Contact wells on a line

(a) A particle on the line has H = −d²/dx² − Σgᵢδ(x − xᵢ) (ħ²/2m = 1), with g = (3/2, 1/2) at the points 0, 2. Enclose the lowest energy E₀.
(b) As in (a), with g = (3/2, 2).
(c) As in (a), with g = (3/2, 3).

Bounds are rounded outwards (lower ones down, upper ones up). Gaps and percentages come from the rounded numbers as printed.

(a) At fixed values v on the wells, the least ∫(ψ′² + κ²ψ²) is κv·Mv. A stretch of length L adds coth κL to M's diagonal at both ends and −1/sinh κL between them, and a half-line adds 1. So E₀ ≥ −κ² exactly when κM − diag g ≥ 0, and as no off-diagonal entry is positive it is enough that κ(Mv)ᵢ ≥ gᵢvᵢ for one positive v. Rational e^κ makes M rational.

κ = ln(11/5) gives (coth, 1/sinh) = (7633/7008, 3025/7008) for L = 2. With v = (3, 1),
  (20449/3504) ln(11/5) ≥ 9/2, as (Mv)₁ = 14641/2336 − 3025/7008 = 20449/3504
  (2783/3504) ln(11/5) ≥ 1/2, as (Mv)₂ = −3025/2336 + 14641/7008 = 2783/3504
so E₀ ≥ −ln²(11/5) > −0.622.

κ = ln 2 gives (coth, 1/sinh) = (17/15, 8/15) for L = 2. Then v = (1, 0) has Mv = (32/15, −8/15), and κv·Mv = (32/15) ln 2 < 3/2 = Σgv². So E₀ ≤ −ln²2 < −0.480.

So −0.622 ≤ E₀ ≤ −0.480, a gap of 24% of |E₀|. Numerically (uncertified) E₀ ≈ −0.5881. On the same scale the lower bound misses it by 5.8%, and the upper by 18%.

(b) κ = ln(7/2) gives (coth, 1/sinh) = (2417/2385, 392/2385) for L = 2. With v = (1, 1),
  (98/53) ln(7/2) ≥ 3/2, as (Mv)₁ = 4802/2385 − 392/2385 = 98/53
  (98/53) ln(7/2) ≥ 2, as (Mv)₂ = −392/2385 + 4802/2385 = 98/53
so E₀ ≥ −ln²(7/2) > −1.570.

κ = ln 3 gives (coth, 1/sinh) = (41/40, 9/40) for L = 2. With v = (1, 2),
  (63/40) ln 3 ≥ 3/2, as (Mv)₁ = 81/40 − 9/20 = 63/40
  (153/40) ln 3 ≥ 4, as (Mv)₂ = −9/40 + 81/20 = 153/40
so E₀ ≥ −ln²3 > −1.207.

κ = ln(11/4) gives (coth, 1/sinh) = (14897/14385, 3872/14385) for L = 2. Then v = (1, 2) has Mv = (21538/14385, 54692/14385), and κv·Mv = (21538/14385 + 109384/14385) ln(11/4) < 3/2 + 8 = Σgv². So E₀ ≤ −ln²(11/4) < −1.023.

So −1.207 ≤ E₀ ≤ −1.023, a gap of 17% of |E₀|. Numerically (uncertified) E₀ ≈ −1.0822. On the same scale the lower bounds −1.570 and −1.207 miss it by 45% and 12%, and the upper by 5.5%.

(c) κ = ln(9/2) gives (coth, 1/sinh) = (6577/6545, 648/6545) for L = 2. With v = (1, 10),
  (6642/6545) ln(9/2) ≥ 3/2, as (Mv)₁ = 13122/6545 − 1296/1309 = 6642/6545
  (130572/6545) ln(9/2) ≥ 30, as (Mv)₂ = −648/6545 + 26244/1309 = 130572/6545
so E₀ ≥ −ln²(9/2) > −2.2623.

κ = ln 4 gives (coth, 1/sinh) = (257/255, 32/255) for L = 2. Then v = (0, 1) has Mv = (−32/255, 512/255), and κv·Mv = (512/255) ln 4 < 3 = Σgv². So E₀ ≤ −ln²4 < −1.9218.

So −2.2623 ≤ E₀ ≤ −1.9218, a gap of 15% of |E₀|. Numerically (uncertified) E₀ ≈ −2.26095. On the same scale the lower bound misses it by 0.060%, and the upper by 15%.